Band bottom of a hexagonal array of quantum dots with space group P6/mmm

A particle in the infinite continuum has H = −∇²/(4π²) + V. The cell is spanned by two unit vectors 120° apart and a perpendicular one of length 1. With centres in fractional coordinates, V = −1 in a ball of radius 0.42 centred at (0, 0, 0); and V = 0 elsewhere. Bound its least energy E₀.

Bounds are rounded outwards (lower ones down, upper ones up), and each term in a sum's upper bound is rounded up. Percentage widths come from the printed numbers.

The balls fill f = (4π/3)×0.42³/(√3/2) ≈ 0.35835 of the cell. So ⟨V⟩ ≈ −0.35835, its variance is σ² ≈ 0.2299, and −1 ≤ E₀ ≤ −0.358. Wave vectors are listed in the reciprocal basis, so exp(2πi G·r) is periodic for integers G = (h, j, l), and |G|² = (4/3)[h² + hj + j² + 0.75l²]. The ground state is periodic, and every wave but the constant has kinetic energy t = |G|² ≥ 1. Temple's bound is ⟨V⟩ − σ²/(1 − 1 − ⟨V⟩) ≥ −1.000, no better than min V. Capping all those t at 1 lowers H to 1 + V minus the projector on the constant. So E is a lower bound if 1 + V − E is positive, with harmonic mean at least 1. At E = −0.599 that mean is 1/(0.35835/0.599 + 0.64165/1.599) ≈ 1.0005.

The Fourier coefficients are V(G) = V f F S, where F = 3(sin x − x cos x)/x³ at x = 2π|G| × radius, and S is the mean of exp(−2πi G·r) over the centres. Let w sum |V(G)|² over a set of equivalent G, so that by Parseval the w total σ². Off the constant, H ≥ t − 1, so by the Schur complement any E below 0 with Σ w/(t − 1 − E) ≤ ⟨V⟩ − E is a lower bound. Try E = −0.568, with F and w calculated from unrounded values:

G | count | t | x | F | S | w | w/(t − 0.432) ≤
(0, 0, 1) | 2 | 1 | 2.64 | 0.456 | 1 | 0.05344 | 0.0941
(1, 0, 0) | 6 | 4/3 | 3.05 | 0.332 | 1 | 0.08475 | 0.0941
(1, 0, 1) | 12 | 7/3 | 4.03 | 0.081 | 1 | 0.0100 | 0.0053
(1, 1, 0) | 6 | 4 | 5.28 | −0.075 | 1 | 0.00433 | 0.0013
(0, 0, 2) | 2 | 4 | 5.28 | −0.075 | 1 | 0.00144 | 0.0005
(1, 1, 1) | 12 | 5 | 5.90 | −0.085 | 1 | 0.0112 | 0.0025
(2, 0, 0) | 6 | 16/3 | 6.09 | −0.082 | 1 | 0.00516 | 0.0011
(1, 0, 2) | 12 | 16/3 | 6.09 | −0.082 | 1 | 0.0103 | 0.0022

The remaining 0.0493, or 21% of σ², has t ≥ 19/3 and adds at most 0.0084. The total, 0.2095, is under ⟨V⟩ − E ≥ 0.2096, so E₀ ≥ −0.568, which beats −0.599.

In real space, cut out a ball of radius 0.5 around each dot, with a free (Neumann) wall, which can only lower the energy. These don't overlap, and H ≥ 0 between them. At E = −0.653 the radial solution sin(qr)/r has q ≈ 3.701, no node, and u′/u ≈ −2.32 at r = 0.42. The outer solution, with decay rate 5.077 and no slope at the wall, has the lower value −2.33 there. Joined, they make a positive u with Hu ≥ Eu, so E₀ ≥ −0.653, which is no better than −0.568.

Now keep all waves below t = Λ, and write [g] for a function's matrix in them. Schur's bound subtracts ([V²] − [V]²)/(Λ − 1 − E) from [V]. Capping the kinetic energy at Λ replaces [V] by [1/(Λ + V − E)]⁻¹ − Λ + E, since a positive g is at least [1/g]⁻¹. Either way, E is a lower bound if t plus that matrix has no eigenvalue below E.

waves | Λ | Ritz (upper) | Schur | capped | width/(⟨V⟩ − E₀) | time
1 | 1 | −0.35 | −0.70 | −0.60 | 174% | 4 ms
21 | 4 | −0.494 | −0.515 | −0.513 | 13% | 5 ms
59 | 19/3 | −0.4991 | −0.5075 | −0.5068 | 5.4% | 10 ms
145 | 12 | −0.5005 | −0.5039 | −0.5038 | 2.3% | 30 ms
405 | 25 | −0.5014 | −0.5025 | −0.5025 | 0.77% | 0.3 s
1057 | 44 | −0.50162 | −0.50207 | −0.50206 | 0.31% | 2.8 s

So −0.50206 ≤ E₀ ≤ −0.50162. From 145 waves on, the width falls about as Λ^−1.6. The Ritz state has kinetic energy 0.14, and 64% of its weight in the balls, which fill 36%.

Second-order perturbation theory has Σw/t ≈ 0.0534 + 0.0636 + 0.0043 + 0.0011 + 0.0004 + 0.0022 + 0.0010 + 0.0019, plus at most 0.0078. Its energy, in [−0.495, −0.486], is provably too high.

At other strengths:

V scaled by | ⟨V⟩ | capped, one wave | E₀ from 405 waves
−1 | 0.358 | 0.198 | [0.2534, 0.2543]
0.25 | −0.090 | −0.105 | [−0.0982, −0.0980]
1 | −0.358 | −0.599 | [−0.5025, −0.5014]
4 | −1.433 | −3.420 | [−3.0522, −3.0448]